3-state Potts model on the checkerboard lattice, with J₁, J₂, J₂′, J₃ and J₅′

The infinite checkerboard lattice consists of the integer points (x, y) with x + y odd, with metric R² = x² + y². Only symmetries that also keep the grid of points with x and y both even count. Each site has one of 3 colours s, and H = Σ J δ(sᵢ, sⱼ), counting each pair once, with couplings labelled by symmetry class.

class | R² | example | pairs per site
1 | 2 | (1,0) to (0,1) | 2
2 | 4 | (−1,0) to (1,0) | 1
2′ | 4 | (0,1) to (2,1) | 1
3 | 8 | (−1,0) to (1,2) | 2
5′ | 16 | (0,1) to (4,1) | 1

Bound the ground-state energy per site, E₀, for (J₁, J₂, J₂′, J₃, J₅′) = (−3, 2, 2, 1, 1), (−6, 4, 1, 2, 3) and (3, 1, 1, 3, 3).

With spatial averages P = ⟨δ(sᵢ, sⱼ)⟩, the energy per site is E = 2J₁P₁ + J₂P₂ + J₂′P₂′ + 2J₃P₃ + J₅′P₅′. An inequality that holds in every state of a small cluster can be averaged over all the cluster's symmetry images. That makes it a linear constraint on these moments in any configuration, periodic or not. Below, a, b, c, … are the values on a cluster's sites, in order, and brackets give the classes of their pairs. Each step adds a constraint that the last optimum violates, and minimizes E again. The steps were picked from a wider search, with the final certificate known.

For (−3, 2, 2, 1, 1), E = −6P₁ + 2P₂ + 2P₂′ + 2P₃ + P₅′. Term by term, E ≥ −6 at the moments (P₁, P₂, P₂′, P₃, P₅′) = (1, 0, 0, 0, 0).
On the right triangle a (1,0), b (0,1), c (2,1) [ab, ac in class 1; bc in 2′], weights −1, 1, 1 give ⟨Σ N²⟩ = 3 − 4P₁ + 2P₂′ ≥ 1, or L₁ = 1 − 2P₁ + P₂′ ≥ 0. Here N is the total weight of the sites of one colour, and 3 integers with a given sum have the least Σ N² when as equal as possible. It was −1 at the last optimum; now linear programming gives E ≥ −4 at (1, 0, 1, 0, 0).
On the right triangle a (−1,0), b (1,0), c (0,1) [ac, bc in 1; ab in 2], weights 1, 1, −1 give ⟨Σ N²⟩ = 3 − 4P₁ + 2P₂ ≥ 1, or L₂ = 1 − 2P₁ + P₂ ≥ 0. It was −1; now E ≥ −3 at (1/2, 0, 0, 0, 0).
On a (−1,0), b (1,0), c (0,1), d (1,2) [ac, bc, cd in 1; ab in 2; bd in 2′; ad in 3], weights 1, 1, −1, 1 give ⟨Σ N²⟩ = 4 − 6P₁ + 2P₂ + 2P₂′ + 2P₃ ≥ 1+1, or L₃ = 1 − 3P₁ + P₂ + P₂′ + P₃ ≥ 0. It was −1/2; now E ≥ −2 at (1, 1, 1, 0, 0).
The certificate is E + 2 = 2L₃ + P₅′, in which no term is negative. From above, a search of periodic cells suggests colour 1 where x − y ≡ 0 mod 3; colour 2 for 2; otherwise colour 3 (6-site cell). Per cell 6 of 12, 0 of 6, 0 of 6, 6 of 12 and 0 of 6 pairs are alike, and the moments are (1/2, 0, 0, 1/2, 0), so E₀ = −2.
Relative to the ordering energy (a uniformly random configuration’s energy minus this one’s), 1/3 + 2 = 7/3, the gap went 171%, 86%, 43%, 0, and dropping one constraint reopens it to 43% (L₃). The simpler choice of colour 1 where x − y ≡ 1 mod 4; otherwise colour 2 (4-site √2×√2 cell) has moments (1/2, 0, 0, 1, 1), so the certificate's nonzero terms are L₃ = 1/2 and P₅′ = 1, and it lies 2·(1/2) + 1 = 2 above the lower bound.

For (−6, 4, 1, 2, 3), E = −12P₁ + 4P₂ + P₂′ + 4P₃ + 3P₅′. With L₁ to L₃, E ≥ −7 at (1, 1, 1, 0, 0).
On (0,−1), (1,0), (2,1) [ab, bc in 1; ac in 3], weights 1, −1, 1 give ⟨Σ N²⟩ = 3 − 4P₁ + 2P₃ ≥ 1, or L₄ = 1 − 2P₁ + P₃ ≥ 0. It was −1; now E ≥ −11/2 at (1/2, 0, 1/2, 0, 0).
On a (1,−2), b (−1,0), c (3,0), d (0,1), e (1,2), with [ab] for δ(a, b), add these lines, whose means follow the arrows:
  −[de] − 2[bd] → −3P₁
  2([ab] + [be]) + [ac] + [ce] → 6P₃
  [ae] → P₅′
  [cd] − [ad] → 0, in a further class 4, with R² = 10
Over 3⁵ states the least sum is −1, so L₅ = 1 − 3P₁ + 6P₃ + P₅′ ≥ 0. It was −1/2; now E ≥ −16/3 at (5/9, 1/9, 4/9, 1/9, 0).
On the centred square a (0,−1), b (2,−1), c (1,0), d (0,1), e (2,1) [ac, bc, cd, ce in 1; ad, be in 2; ab, de in 2′; ae, bd in 3], weights 1, 1, −2, 1, 1 give ⟨Σ N²⟩ = 8 − 16P₁ + 4P₂ + 4P₂′ + 4P₃ ≥ 1+1, or L₆ = 3 − 8P₁ + 2P₂ + 2P₂′ + 2P₃ ≥ 0. It was −1/9; now E ≥ −95/18 at (5/9, 1/9, 1/2, 1/9, 0).
On the square a (1,−2), b (−1,0), c (3,0), d (1,2) [ab, ac, bd, cd in 3; bc in a further class 5, with R² = 16; ad in 5′], unit weights give ⟨Σ N²⟩ = 4 + 8P₃ + 2P₅′ + 2P₅ ≥ 4+1+1, or −1 + 4P₃ + P₅′ + P₅ ≥ 0. On a (0,−1), b (−1,0), c (1,0), d (3,0), e (0,1) [ab, ac, be, ce in 1; ae, bc, cd in 2; ad, de in 4; bd in 5], weights 1, −1, −1, 1, 1 give ⟨Σ N²⟩ = 5 − 8P₁ + 2P₂ + 4P₄ − 2P₅ ≥ 1, or 2 − 4P₁ + P₂ + 2P₄ − P₅ ≥ 0. On a (0,−1), b (−1,0), c (1,0), d (−2,1), e (2,1) [ab, ac, bd, ce in 1; bc in 2; ad, ae in 3; be, cd in 4; de in 5′], weights 1, −1, −1, 1, 1 give ⟨Σ N²⟩ = 5 − 8P₁ + 2P₂ + 4P₃ + 2P₅′ − 4P₄ ≥ 1, or 2 − 4P₁ + P₂ + 2P₃ + P₅′ − 2P₄ ≥ 0. Adding these three cancels P₄ and P₅ and leaves L₇ = 3 − 8P₁ + 2P₂ + 6P₃ + 2P₅′ ≥ 0. It was −5/9; now E ≥ −5 at (5/8, 1/4, 1/2, 1/4, 0).
The certificate is E + 5 = 2L₂ + (1/2)L₆ + (1/2)L₇ + 2P₅′. Take colour 1 at (1,0), (0,1), (2,1), (1,2); colour 2 at (0,−1), (−1,0), (3,2), (2,3); otherwise colour 3, with periods (4,4), (4,−4) (16-site 2√2×2√2 cell). Per cell 20 of 32, 4 of 16, 8 of 16, 8 of 32 and 0 of 16 pairs are alike, which matches the optimum, so E₀ = −5.
Relative to the ordering energy, 5, the gap went 40%, 10%, 6.7%, 5.6%, 0, and dropping one constraint reopens it to 20% (L₂), 2.5% (L₆) or 5.6% (L₇). For general couplings the multipliers are (J₂ − J₁ − 2J₂′ − 2J₃)/2 on L₂, (−3J₁ − 3J₂ − 2J₂′ − 2J₃)/2 on L₄, J₂′/2 on L₆, (J₁ + J₂ + 2J₃)/4 on L₇ and (2J₅′ − J₁ − J₂ − 2J₃)/2 on P₅′. Varying J₅′ alone, the proof holds for J₅′ ≥ 1.

For (3, 1, 1, 3, 3), E = 6P₁ + P₂ + P₂′ + 6P₃ + 3P₅′. With L₁ to L₇, E ≥ 0 at (0, 0, 0, 0, 0).
On the sites of L₃, unit weights give ⟨Σ N²⟩ = 4 + 6P₁ + 2P₂ + 2P₂′ + 2P₃ ≥ 4+1+1, or L₈ = −1 + 3P₁ + P₂ + P₂′ + P₃ ≥ 0. It was −1; now E ≥ 1 at (0, 0, 1, 0, 0).
On a (0,−1), b (−2,1), c (0,1), d (2,1) [ac in 2; bc, cd in 2′; ab, ad in 3; bd in 5′], weights 1, 1, −1, 1 give ⟨Σ N²⟩ = 4 − 2P₂ − 4P₂′ + 4P₃ + 2P₅′ ≥ 1+1, or L₉ = 1 − P₂ − 2P₂′ + 2P₃ + P₅′ ≥ 0. It was −1, but (0, 1, 0, 0, 0) still reaches 1.
On the square a (1,0), b (0,1), c (2,1), d (1,2) [ab, ac, bd, cd in 1; ad, bc in 2′], unit weights give ⟨Σ N²⟩ = 4 + 8P₁ + 4P₂′ ≥ 4+1+1, or L₁₀ = −1 + 4P₁ + 2P₂′ ≥ 0. It was −1; now E ≥ 13/10 at (1/10, 2/5, 3/10, 0, 0).
On the sites of L₆, unit weights give ⟨Σ N²⟩ = 5 + 8P₁ + 4P₂ + 4P₂′ + 4P₃ ≥ 4+4+1, or L₁₁ = −1 + 2P₁ + P₂ + P₂′ + P₃ ≥ 0. It was −1/10; now E ≥ 3/2 at (1/8, 1/2, 1/4, 0, 0).
On a (1,−2), b (0,−1), c (2,−1), d (−1,0), e (1,0), f (3,0), g (0,1), k (2,1), l (1,2), add:
  5([bd] + [cf] + [dg] + [fk]) + 3([ab] + [ac] + [gl] + [kl]) + 2([be] + [ce] + [eg] + [ek]) → 40P₁
  5([bg] + [ck]) → 10P₂
  2([ae] + [el]) + [bc] + [gk] → 6P₂′
  8([ad] + [af] + [dl] + [fl]) + [bk] + [cg] → 34P₃
  12[al] → 12P₅′
  3([ag] + [ak] + [bl] + [cl]) − 3([bf] + [cd] + [dk] + [fg]) → 0, in class 4
Over 3⁹ states the least sum is 14, so L₁₂ = −7 + 20P₁ + 5P₂ + 3P₂′ + 17P₃ + 6P₅′ ≥ 0. It was −5/4; now E ≥ 61/34 at (11/68, 11/17, 3/17, 0, 0).
On a (1,−2), b (−2,−1), c (0,−1), d (2,−1), e (4,−1), f (−1,0), g (3,0), k (−2,1), l (0,1), m (2,1), o (4,1), p (1,2), add:
  5([cf] + [dg] + [fl] + [gm]) + 3([bf] + [eg] + [fk] + [go]) + [ac] + [ad] + [lp] + [mp] → 36P₁
  [bk] + [eo] → 2P₂
  −([cd] + [lm]) → −2P₂′
  7([af] + [ag] + [fp] + [gp]) + 4([cm] + [dl]) + 3([bl] + [ck] + [do] + [em]) → 48P₃
  8[ap] + 3([bd] + [ce] + [km] + [lo]) → 20P₅′
Over 3¹² states the least sum is 10, so L₁₃ = −5 + 18P₁ + P₂ − P₂′ + 24P₃ + 10P₅′ ≥ 0. It was −55/34; now E ≥ 2 at (1/4, 1/2, 0, 0, 0).
On the square a (1,−2), b (−1,0), c (3,0), d (1,2) [ab, ac, bd, cd in 3; bc in 5; ad in 5′], unit weights give ⟨Σ N²⟩ = 4 + 8P₃ + 2P₅′ + 2P₅ ≥ 4+1+1, or −1 + 4P₃ + P₅′ + P₅ ≥ 0. On a (1,−2), b (−3,0), c (−1,0), d (1,2) [bc in 2; ac, cd in 3; ad in 5′; ab, bd in a further class 7, with R² = 20], unit weights give ⟨Σ N²⟩ = 4 + 2P₂ + 4P₃ + 2P₅′ + 4P₇ ≥ 4+1+1, or −1 + P₂ + 2P₃ + P₅′ + 2P₇ ≥ 0. On a (1,−2), b (0,−1), c (−3,0), d (−1,0), e (1,0), f (0,1), g (1,2) [ab, bd, be, df, ef, fg in 1; bf, cd, de in 2; ae, eg in 2′; ad, dg in 3; af, bc, bg, cf in 4; ce in 5; ag in 5′; ac, cg in 7], weights 1, 1, −1, 1, 1, 1, 1 give ⟨Σ N²⟩ = 7 + 12P₁ + 2P₂ + 4P₂′ + 4P₃ + 2P₅′ − 2P₅ − 4P₇ ≥ 4+4+1, or −1 + 6P₁ + P₂ + 2P₂′ + 2P₃ + P₅′ − P₅ − 2P₇ ≥ 0. Adding these three cancels P₅ and P₇ and leaves L₁₄ = −3 + 6P₁ + 2P₂ + 2P₂′ + 8P₃ + 3P₅′ ≥ 0. It was −1/2; now E ≥ 488/237 at (47/474, 179/474, 143/474, 31/237, 0).
On a (−1,−2), b (1,−2), c (−2,−1), d (0,−1), e (2,−1), f (−1,0), g (1,0), k (−2,1), l (0,1), m (2,1), o (−1,2), p (1,2), add:
  2([ad] + [bd] + [cf] + [df] + [dg] + [eg] + [fk] + [fl] + [gl] + [gm] + [lo] + [lp]) + [ac] + [be] + [ko] + [mp] → 28P₁
  [ab] + [ck] + [em] + [op] → 4P₂
  [af] + [bg] + [cd] + [de] + [fo] + [gp] + [kl] + [lm] → 8P₂′
  [ag] + [bf] + [cl] + [dk] + [dm] + [el] + [fp] + [go] → 8P₃
  [ao] + [bp] + [ce] + [km] → 4P₅′
Over 3¹² states the least sum is 8, so L₁₅ = −2 + 7P₁ + P₂ + 2P₂′ + 2P₃ + P₅′ ≥ 0. It was −5/79; now E ≥ 766/369 at (79/738, 253/738, 241/738, 47/369, 0).
The certificate is E − 766/369 = (2/369)L₁₂ + (47/369)L₁₃ + (107/369)L₁₄ + (98/369)L₁₅ + (206/369)P₅′. Take colour 1 where y ≡ 0 mod 3; colour 2 for 1; otherwise colour 3 (6-site cell). Per cell 0 of 12, 3 of 6, 3 of 6, 0 of 12 and 3 of 6 pairs are alike, and the moments are (0, 1/2, 1/2, 0, 1/2), so 766/369 ≤ E₀ ≤ 5/2. The gap, (107/369)·(1/2) + (206/369)·(1/2) = 313/738, comes from L₁₄ = 1/2 and P₅′ = 1/2. The search did not close it.
Relative to the ordering energy, 17/3 − 5/2 = 19/6, the gap went 79%, 47%, 47%, 38%, 32%, 22%, 16%, 14%, 13%, and dropping one constraint widens it to 17% (L₁₃), 16% (L₁₄) or 14% (L₁₅). Dropping another loses only 0.013% (L₁₂) of that energy. The simpler choice of colour 1 where y ≡ 0 mod 4; colour 2 for 2; otherwise colour 3 (4-site cell) has moments (0, 1, 1/2, 1/2, 1), so the certificate's nonzero terms are L₁₂ = 14, L₁₃ = 35/2, L₁₄ = 7, L₁₅ = 2 and P₅′ = 1, and it lies (2/369)·14 + (47/369)·(35/2) + (107/369)·7 + (98/369)·2 + (206/369)·1 = 4003/738 above the lower bound.

The searches whose results were kept took 1 s.